Quantum Max Cut on a triangle-free graph with 12 vertices and 18 edges

On 12 qubits, hᵢⱼ = (1 − SWAPᵢⱼ)/2 projects on a singlet. Bound the top eigenvalue λ of Σ hᵢⱼ over the 18 edges 1–2, 1–4, 2–3, 2–6, 2–9, 3–4, 4–5, 4–8, 5–6, 5–10, 6–7, 7–8, 7–11, 7–12, 8–9, 9–10, 10–11, 10–12.

Bounds are rounded outwards (lower ones down, upper ones up). Percentages come from the printed bounds, and the share of λ that the matching achieves is rounded down.

Any state's score bounds λ from below. A maximum cut, {1,3,5,6,8,9,11,12} | {2,4,7,10}, misses 5–6, 8–9, and scores 16/2 as a product state. Singlets on the matching 1–4, 2–3, 5–6, 7–12, 8–9, 10–11 leave 1/4 on the other edges, and score 6 + 12/4 = 9.

From above, a star of d edges has Σh ≤ (d+1)/2, so the positive parts of 2⟨h⟩ − 1 form a fractional matching. Its dual, yᵢ + yⱼ ≥ 1 with y = 1/2 on every vertex, gives λ ≤ (18 + 6)/2 = 12.

Squares of Hermitian operators are nonnegative, and expand by h² = h and {hᵢⱼ, hᵢₖ} = (hᵢⱼ + hᵢₖ − hⱼₖ)/2. Images are under the 32 symmetries generated by (1 3), (11 12), (5 8)(6 9)(7 10), (2 4)(5 6)(7 10)(8 9) and (1 11)(2 10)(3 12)(4 7)(5 6).
  (10 − 5(h₁,₂ + h₂,₃) − 3(h₂,₆ + h₂,₉))² = 100 − 47.5(h₁,₂ + h₂,₃) − 31.5(h₂,₆ + h₂,₉) − 12.5h₁,₃ − 7.5(h₁,₆ + h₁,₉ + h₃,₆ + h₃,₉) − 4.5h₆,₉, weight 5, 4 images
  (8 − 3(h₂,₆ + h₆,₇) − 5h₅,₆)² = 64 − 27(h₂,₆ + h₆,₇) − 40h₅,₆ − 7.5(h₂,₅ + h₅,₇) − 4.5h₂,₇, weight 3, 4 images
The weighted sum is ≥ 0, with constant 4×5×100 + 4×3×64 = 2768. Dropping non-edges, each coefficient of −h should reach 238:
  8 edges like 1–2: 5×47.5 = 237.5, short by 0.5 each
  8 edges like 2–6: 5×31.5 + 3×27 = 238.5
  5–6, 8–9: 2×3×40 = 240
Since h ≤ 1, λ ≤ (2768 + 4)/238 < 11.6471.

Diagonalization certifies 10.3415 ≤ λ ≤ 10.3416. Measured from the lower end, the stars are 16% off and these squares 13%. At level k of a hierarchy, a semidefinite program finds the best sum of squares of degree-k polynomials in Paulis or swaps:
  Pauli level 1 (11 moments): λ ≤ 15.1813, 47% off
  swap level 1 (134 moments): λ ≤ 10.6601, 3.1% off
  Pauli level 2 (134 moments, 0.2 s): λ ≤ 10.4410, 0.96% off
  swap level 1 plus products of two edges (409 moments, 0.6 s): λ ≤ 10.3427, 0.012% off

Uncertified ⟨h⟩ at swap level 1 (in brackets, the top eigenstate), for one edge of each symmetry class: 0.65 (0.72) on 1–2, 0.48 (0.34) on 2–6, 0.81 (0.94) on 5–6.

Total spin 6 scores 0. For each lower total spin S, the top eigenvalue, and its bound from swap level 1 with ⟨hS²⟩ = S(S+1)⟨h⟩ imposed:
  S = 5, irrep [11,1], dimension 12 − 1 = 11: 3; bound 3.136
  S = 4, irrep [10,2], dimension 66 − 12 = 54: 5.770; bound 6.105
  S = 3, irrep [9,3], dimension 220 − 66 = 154: 8.209; bound 8.490
  S = 2, irrep [8,4], dimension 495 − 220 = 275: 9.930; bound 10.142
  S = 1, irrep [7,5], dimension 792 − 495 = 297: 10.065; bound 10.611
  S = 0, irrep [6,6], dimension 924 − 792 = 132: 10.342; bound 10.574
Only S = 0 and 1 have bounds reaching λ.

By the printed squares alone, the matching achieves 9/11.6471 ≥ 77.2% of λ.